Cluster expansion of a lattice gas on the breathing kagome lattice: how to share the energy among clusters

The infinite breathing kagome lattice has sites (0,0), (2,0), (0,2), repeated with periods (5,0) and (0,5), with metric R² = x² + xy + y². Each site has an occupation n = 0 or 1, and H = Σ V nᵢnⱼ + Σ W nᵢnⱼnₖ − Σ μ nᵢ, counting each pair once, with couplings labelled by symmetry class. W₁ acts on every image of the equilateral triangle (0,0), (2,0), (0,2) (1/3 per site). W₂ acts on every image of the equilateral triangle (0,−3), (−3,0), (0,0) (1/3 per site).

class | R² | example | pairs per site
1 | 4 | (0,0) to (2,0) | 1
2 | 9 | (−3,0) to (0,0) | 1
3 | 19 | (−3,0) to (0,2) | 2

Bound the ground-state energy per site, E₀, for (V₁, V₂, V₃, W₁, W₂, μ) = (3, −1, 1, −1, 1, 1), (3, 2, 3, 1, 1, 19) and (3, 1, 1, 1, −1, 4).

With spatial averages θ = ⟨n⟩, P = ⟨nᵢnⱼ⟩ and T = ⟨nᵢnⱼnₖ⟩, the energy per site is E = V₁P₁ + V₂P₂ + 2V₃P₃ + (1/3)W₁T₁ + (1/3)W₂T₂ − μθ. If a cluster's energy ε averages to E over its symmetry images, then E₀ ≥ min ε. Equal shares divide each coefficient by the number of such terms in the cluster. Optimized shares, from a linear program, move weight between terms that are congruent under the lattice's symmetries. Consistent marginals also allow differences of congruent products that are not in H, which average to zero too. Every bound is checked exactly on all states. The clusters need not be nested, and a site's letter also stands for its value.

sites | cluster | terms in θ, P₁, P₂, P₃, T₁, T₂ | states up to symmetry
5 | a (0,−3), b (−3,0), c (0,0), d (2,0), e (0,2) | 5, 3, 3, 2, 1, 1 | 20
7 | a (0,−3), b (−5,0), c (−3,0), d (0,0), e (2,0), f (−5,2), g (0,2) | 7, 6, 3, 4, 2, 1 | 72
9 | a (0,−5), b (2,−5), c (0,−3), d (−5,0), e (−3,0), f (0,0), g (2,0), k (−5,2), l (0,2) | 9, 9, 3, 6, 3, 1 | 104
12 | a (5,−3), b (0,0), c (2,0), d (5,0), e (7,0), f (0,2), g (5,2), k (−3,5), l (0,5), m (2,5), o (5,5), p (0,7) | 12, 9, 9, 12, 3, 3 | 752

The 5-site cluster can be checked by hand. The table below lists its states up to symmetry, with their sums of the terms in θ, P₁, P₂, P₃, T₁, T₂, and their energies.
For (3, −1, 1, −1, 1, 1), equal shares for (θ, P₁, P₂, P₃, T₁, T₂) are (−1/5, 1, −1/3, 1, −1/3, 1/3), which gives ε₁ ≥ −19/15. Adding −(16/45)(d + e) + (16/45)(a + b), which averages to 0, gives ε₁′ ≥ −5/9.
For (3, 2, 3, 1, 1, 19), equal shares are (−19/5, 1, 2/3, 3, 1/3, 1/3), which gives ε₂ ≥ −146/15. Adding −(1/30)(d + e) + (1/15)c − (7/5)de + (7/10)(cd + ce), which averages to 0, gives ε₂′ ≥ −9.
For (3, 1, 1, 1, −1, 4), equal shares are (−4/5, 1, 1/3, 1, 1/3, −1/3), which gives ε₃ ≥ −26/15. Adding −(1/5)(d + e) − (8/15)c + (7/15)(a + b), which averages to 0, gives ε₃′ ≥ −4/3.

abcde | sums of its terms | 15ε₁ | 45ε₁′ | 15ε₂ | 30ε₂′ | 15ε₃ | 3ε₃′
00000 | 0, 0, 0, 0, 0, 0 | 0 | 0 | 0 | 0 | 0 | 0
00001 | 1, 0, 0, 0, 0, 0 | −3 | −25 | −57 | −115 | −12 | −3
00011 | 2, 1, 0, 0, 0, 0 | 9 | −5 | −99 | −242 | −9 | −3
00100 | 1, 0, 0, 0, 0, 0 | −3 | −9 | −57 | −112 | −12 | −4
00101 | 2, 1, 0, 0, 0, 0 | 9 | 11 | −99 | −176 | −9 | −4
00111 | 3, 3, 0, 0, 1, 0 | 31 | 61 | −121 | −242 | 14 | 0
01000 | 1, 0, 0, 0, 0, 0 | −3 | 7 | −57 | −114 | −12 | −1
01001 | 2, 0, 0, 1, 0, 0 | 9 | 27 | −69 | −139 | −9 | −1
01010 | 2, 0, 0, 0, 0, 0 | −6 | −18 | −114 | −229 | −24 | −4
01011 | 3, 1, 0, 1, 0, 0 | 21 | 47 | −111 | −266 | −6 | −1
01100 | 2, 0, 1, 0, 0, 0 | −11 | −17 | −104 | −206 | −19 | −4
01101 | 3, 1, 1, 1, 0, 0 | 16 | 48 | −101 | −180 | −1 | −1
01110 | 3, 1, 1, 0, 0, 0 | 1 | 3 | −146 | −270 | −16 | −4
01111 | 4, 3, 1, 1, 1, 0 | 38 | 98 | −123 | −246 | 22 | 3
11000 | 2, 0, 1, 0, 0, 0 | −11 | −1 | −104 | −208 | −19 | −1
11001 | 3, 0, 1, 1, 0, 0 | 1 | 19 | −116 | −233 | −16 | −1
11011 | 4, 1, 1, 2, 0, 0 | 28 | 84 | −113 | −270 | 2 | 2
11100 | 3, 0, 3, 0, 0, 1 | −19 | −25 | −136 | −270 | −26 | −4
11101 | 4, 1, 3, 1, 0, 1 | 8 | 40 | −133 | −244 | −8 | −1
11111 | 5, 3, 3, 2, 1, 1 | 45 | 135 | −110 | −220 | 30 | 6

For (3, −1, 1, −1, 1, 1), take particles only where x − y ≡ 0 mod 3 (9-site cell). Its moments (θ, P₁, P₂, P₃, T₁, T₂) are (1/3, 0, 1/3, 0, 0, 1/3), so E₀ ≤ −5/9. The table gives a lowest state of each cluster under equal shares, and its lower bounds. Gaps, in brackets, are relative to the ordering energy (a uniformly random configuration’s energy minus this one’s), 1/2 + 5/9 = 19/18. Consistent marginals gain nothing over optimized shares on these clusters.

sites | lowest state | equal | optimized
5 | 11100 | −19/15 (67%) | −5/9
7 | 1011000 | −23/21 (51%) | −5/9
9 | 001011000 | −1 (42%) | −5/9
12 | 100001110110 | −2/3 (11%) | −5/9

So E₀ = −5/9. On 5 sites equal shares pick 11100, which, averaged over the cluster's symmetries, gives ⟨a⟩ = 1 but ⟨d⟩ = 0, although these are congruent.

For (3, 2, 3, 1, 1, 19), take vacancies only where x ≡ 2 mod 5 (3-site cell). Its moments are (2/3, 1/3, 1/3, 1/3, 0, 0), so E₀ ≤ −9. Gaps, in brackets, are relative to the ordering energy, −20/3 + 9 = 7/3. Consistent marginals gain nothing over optimized shares on these clusters.

sites | lowest state | equal | optimized
5 | 01110 | −146/15 (31%) | −9
7 | 0101111 | −208/21 (39%) | −9
9 | 110100111 | −35/3 (114%) | −9
12 | 101011110111 | −325/36 (1.2%) | −9

So E₀ = −9. On 5 sites equal shares pick 01110, which gives ⟨cd⟩ = 1/2 but ⟨de⟩ = 0.

For (3, 1, 1, 1, −1, 4), take particles only where y ≡ 2 mod 5 (3-site cell). Its moments are (1/3, 0, 0, 0, 0, 0), so E₀ ≤ −4/3. Gaps, in brackets, are relative to the ordering energy, −1/2 + 4/3 = 5/6. Consistent marginals gain nothing over optimized shares on these clusters.

sites | lowest state | equal | optimized
5 | 11100 | −26/15 (48%) | −4/3
7 | 1000011 | −12/7 (46%) | −4/3
9 | 110100111 | −5/3 (40%) | −4/3
12 | 100001110110 | −3/2 (20%) | −4/3

So E₀ = −4/3.

The linear programs for the two largest clusters took 0.05 s on 9 sites and 0.3 s on 12 sites.